Temple and Schur bounds for Ni₅ as a 5-site fragment of the triangular lattice

All 5 sites are Ni²⁺ (s = 1). H = Σ J Sᵢ·Sⱼ over 5 bonds (model values, cm⁻¹):
J = 10 on 1–4, 2–5
J = 9 on 3–4
J = 5 on 1–3, 4–5
Bound E(S), the lowest energy of total spin S, and find the ground state's spin.

Bounds are rounded outwards (lower ones down, upper ones up), and the squared elements w and the terms of Schur's sum are rounded up. Errors and differences come from the printed numbers.

With S(…) summing spins, H is H₀ = 5 S₁·S₃ + 9 S(1,3)·S₄ + 10 S₂·S₅ plus V = S₁·S₄ + 5 S₄·S₅. If S(1,3), S(1,3,4) and S(2,5) have spins a, b and c, H₀ has Kambe's levels ε = −2 a(a+1) + 4.5 b(b+1) + 5 c(c+1) − 39. Piece by piece,
  S₄·S(1,5) ≥ −1×(2 + 1) = −3
  4 S₄·S₅ ≥ −4×1×(1 + 1) = −8
Pairs in several pieces get their full J: 4 + 1 = 5 on 4–5. So V ≥ −3 − 8 = −11.

By Weyl, a sector's nth level is at least its nth ε − 11; ρ is this bound for n = 2. Its first Kambe state has ⟨H⟩ = η ≥ E, where each bond of V adds J × projection factors × the dot product of the groups it joins. V's squared elements w to other states follow from 6j symbols, and only nonzero ones are listed. Temple gives E ≥ η − Σw/(ρ − η) if η < ρ. The Schur complement gives E ≥ L if L < ρ and Σ w/(ε − 11 − L) ≤ η − L.

S = 0, 6 multiplets: (a, b, c) = (1, 0, 0) at ε = −43, (2, 1, 1) at −32, (1, 1, 1) at −24, (0, 1, 1) at −20, …
  η = −43 + 1×(1/2)×(−2) + 0 = −44, and ρ = −43.
  To (1, 1, 1) at −24: w = 5²×4/3 < 33.334
  Temple: E ≥ −44 − 33.334/1 ≥ −77.34, worse than Weyl's −54.
  Schur: L = −46.83 works, as 33.334/11.83 ≤ 2.8178 ≤ 2.83.

S = 1, 15 multiplets: (a, b, c) = (2, 1, 0) at ε = −42, (1, 1, 0) at −34, (1, 0, 1) at −33, (2, 1, 1) at −32, …
  η = −42 + 1×(1/2)×(−3) + 0 = −43.5, and ρ = −45.
  To (1, 1, 0) at −34: w < 0.4167
  To (2, 1, 1) at −32: w = 5²×1/3 < 8.334
  To (2, 2, 1) at −14: w = 5²×1 = 25
  Temple fails, as η ≥ ρ.
  Schur: L = −46.96 works, as 0.4167/1.96 + 8.334/3.96 + 25/21.96 ≤ 0.213 + 2.105 + 1.139 = 3.457 ≤ 3.46.

Diagonalization certifies −45.8009 ≤ E(0) ≤ −45.8008. Errors from that upper end, relative to η − E ≈ −44 + 45.8008 = 1.8008, with Schur and Ritz keeping the lowest Kambe states exactly:
  Weyl: ≥ −54 (455%)
  Temple: ≥ −77.34 (1751%)
  1 state: ≥ −46.83 (57%), ≤ −44 (100%)
  2 states: ≥ −46.83 (57%), ≤ −44.00 (100%)
  3 states: ≥ −45.8046 (0.21%), ≤ −45.777 (1.3%)
  5 states: ≥ −45.8023 (0.083%), ≤ −45.783 (0.99%)
Second-order perturbation theory, −44 − 33.334/19 ≈ −45.754, is too high by 2.6% of η − E.

For other spins Weyl gives E(2) ≥ −43 from (2, 1, 1), E(3) ≥ −25 from (2, 2, 1), E(4) ≥ −5 from (2, 2, 2), and no less for the rest. That leaves S = 0 and 1 open. With every sector diagonalized, E(0) ≤ −45.8008 and any other spin has E ≥ −45.246, so 0 is lowest, by at least 0.5548 cm⁻¹.